A one-dimensional atom ABC with contact forces

The real line holds one particle A of mass 2 and charge −1, one particle B of mass 3 and charge 1 and a fixed centre C of charge 1. H = Σpᵢ²/2mᵢ + Σgᵢⱼδ(xᵢ − xⱼ) over three pairs (ħ = 1), with the charges' products g(AB) = −1, g(AC) = −1 and g(BC) = 1. Is ABC stable, and where is the bottom E of its spectrum?

Decimal bounds, including those on the margin of stability, are rounded outwards (lower ones down, upper ones up). Percentages come from the printed bounds.

A pair of reduced mass μ has the cusp exp(−κ|x|), with κ = −μg: κ(AB) = 1 × 6/5 = 6/5, κ(AC) = 1 × 2 = 2 and κ(BC) = −1 × 3 = −3. So AB is bound at −½ × 6/5 × 1 = −3/5 and AC is bound at −½ × 2 × 1 = −1.

Share each particle's kinetic energy equally among its attractive pairs (two for A, one for B), which then have reduced masses μ(AB) = 12/7 and μ(AC) = 4. Dropping the BC repulsion leaves E ≥ −Σμg²/2 = −20/7 ≥ −2.8572.

Barta: E is at least the least Hψ/ψ of any positive ψ. The product ψ of the three cusps cancels every δ, and decays in each gap at the rate a = Σκ of the pairs spanning it. With vᵢ = −∂ᵢ ln ψ/mᵢ, the three orderings up to reflection have
ordering | a | v | Hψ/ψ = −Σ½mv²
ABC | 16/5, −1 | −8/5, 7/5, 0 | −64/25 − 147/50 = −11/2
ACB | 16/5, −9/5 | −8/5, 0, −3/5 | −64/25 − 27/50 = −31/10
BAC | −9/5, −1 | 3/5, −2/5, 0 | −27/50 − 4/25 = −7/10
The least value, in ABC, proves E ≥ −11/2 = −5.5000. The rate between B and AC is −9/5, so ψ is not normalizable and is no trial state.

The v need not be a gradient. Squaring ∂ᵢ + mᵢvᵢ proves E ≥ −max Σ½mv² whenever the separation speeds of two neighbours, before and after their exchange, add up to at least −2g: 2 for AB, 2 for AC and −2 for BC. The centre C keeps v = 0. The optimum rounds to this, with v reversed and negated in mirror images.
ordering | v | Σ½mv²
ABC | −1.03, 0.69, 0 | 1.77505
ACB | −1.33, 0, 0 | 1.7689
BAC | −0.95, −0.67, 0 | 1.80265
In ACB, for instance, AC has 1.33 + 0.67 = 2 with CAB and CB has 0 − 0.69 = −0.69 with ABC. Hence E ≥ −1.80265.

For an upper bound, let the rate in a gap depend freely on the two groups that it separates: a = 2.5 for A–BC, 0.38 for B–AC and 1.8 for C–AB.
ordering | probability | v | Σ½mv² | contacts Σga
ABC | 0.0812 | −1.25, 7/30, 0 | 1.644 | −2.5 + 1.8 = −0.7
ACB | 0.3846 | −1.25, 0, 19/150 | 1.587 | −2.5 + 0.38 = −2.12
BAC | 0.5342 | −19/150, −0.71, 0 | 0.5282 | −0.38 − 1.8 = −2.18
The unrounded entries give E ≤ −1.0108, and sums of 3, 8 and 24 such functions give −1.1031, −1.1627 and −1.1782 (0.70 s).

Against E ≤ −1.1782, relative gaps are 143% for shared kinetic energy, 367% for Barta and 51% for the unrounded v, whose bound is −1.7797 (9 ms). Dropping the BC repulsion lowers that to −1.944. Uncertified, the optimum's multipliers (and the trial state) give probability 0.254 (0.457) to BAC, 0.397 (0.382) to ACB and 0.349 (0.161) to ABC, while ⟨δ⟩ is 1.44 (0.79) for AB, 2.12 (1.81) for AC and under 0.01 (0.25) for BC.

Thresholds are −1 for B + AC, −3/5 for C + AB and 0 for A + BC. So ABC is stable, by at least 0.1782 and at most 0.7797, against B + AC.